Lowest level of a pentomino with repulsive, free and hard walls

· A · ·
B C D E

In the union of these 5 unit squares, a particle has the energy ∫|∇ψ|² + ∮αψ², so that ∂ψ/∂n + αψ = 0 on the boundary. Here α = ∞ (hard, ψ = 0) along the bottom of BCDE and the right of E; α = 0 (free, or Neumann) along the left of B, the top of B and the right of A; and α = 0.5 on every other wall. Bound the lowest eigenvalue λ, in the continuum. Also bound s = ∫ψ² over the walls with α = 0.5, for the normalized ground state.

Bounds are rounded outwards (lower ones down, upper ones up). Gaps and the bounds on s come from the printed numbers.

Along a straight run of squares, the energy per unit probability is at least the lowest level of an interval with the same length and end coefficients.

direction | runs | length | α at the ends | level ≥
along x | A | 1 | 0, 0.5 | 0.426
along x | BCDE | 4 | 0, ∞ | 0.154
along y | AC | 2 | 0.5, ∞ | 1.028
along y | B | 1 | 0, ∞ | 2.467
along y | D, E | 1 | 0.5, ∞ | 3.373

No square's two runs are cheaper than C's, so slicing gives λ ≥ 1.182.

From above, try a piecewise bilinear ψ with these corner values:

 · 15 20  ·  ·
 9 14 13  2  0
 0  0  0  0  0

Summed over A to E, ∫|∇ψ|² = (156 + 856 + 1096 + 640 + 16)/6 = 1382/3 and ∫ψ² = (8718 + 1612 + 2188 + 796 + 16)/36 = 6665/18. The integral of ψ² is 1759/3 where α = 0.5. So λ ≤ 13569/6665 ≤ 2.036.

Hersch's method gives each shared edge its own number p, and adds p∫ψ² over that edge to the energy on one side and −p∫ψ² on the other, which changes nothing in total. Each square then separates into intervals with these Robin coefficients at their ends (α at walls), and λ is at least the lowest square's level. The table gives each interval's two coefficients and its ground state, with rounded constants and coordinates measured within the square, and adds up the exact levels, each rounded down.

square | x ends: ground state | y ends: ground state | level ≥
A | (0.5, 0): cos(0.653(1−x)) | (0.96, 0.5): cos(1.12y − 0.71) | 0.426 + 1.265 = 1.691
B | (0, −0.62): cosh(0.879x) | (∞, 0): sin(πy/2) | −0.772 + 2.467 = 1.695
C | (0.62, 1.31): cos(1.26x − 0.46) | (∞, −0.96): sin(0.345y) | 1.590 + 0.119 = 1.709
D | (−1.31, 1.5): sinh(1.30(1−x) + 1.3) | (∞, 0.5): sin(1.84y) | −1.679 + 3.373 = 1.694
E | (−1.5, ∞): sinh(1.29(1−x)) | (∞, 0.5): sin(1.84y) | −1.659 + 3.373 = 1.714

Hence λ ≥ 1.691, set by A. Subdividing tightens this. Each row below uses the optimal p on its grid for the lower bound, and Rayleigh–Ritz with piecewise biquadratic functions for the upper one. Graded parts grow as 1:3:5:… from both ends.

parts per side | numbers p | functions | lower | upper | gap/upper | time
1 | 4 | 22 | 1.695 | 1.748 | 3.0% | 5 ms
2 equal | 28 | 84 | 1.708 | 1.737 | 1.7% | 10 ms
4 graded | 136 | 328 | 1.7234 | 1.7311 | 0.44% | 20 ms
8 graded | 592 | 1296 | 1.7280 | 1.7302 | 0.13% | 40 ms
16 graded | 2464 | 5152 | 1.72942 | 1.72995 | 0.031% | 0.2 s

If α = 0.5 is changed to β, the old ground state shows that the new level is at most 1.72995 + (β − 0.5)s.

β | lower | upper | hence
0.25 | 1.3697 | 1.3707 | s ≤ 1.45
0.45 | 1.6632 | 1.6642 | s ≤ 1.34
0.55 | 1.7920 | 1.7930 | s ≥ 1.24
0.75 | 2.0182 | 2.0194 | s ≥ 1.15

The best biquadratic trial state has s = 1.29, with 52.5% along the top of A, 41.3% along the left of A and 6.2% along the top of DE.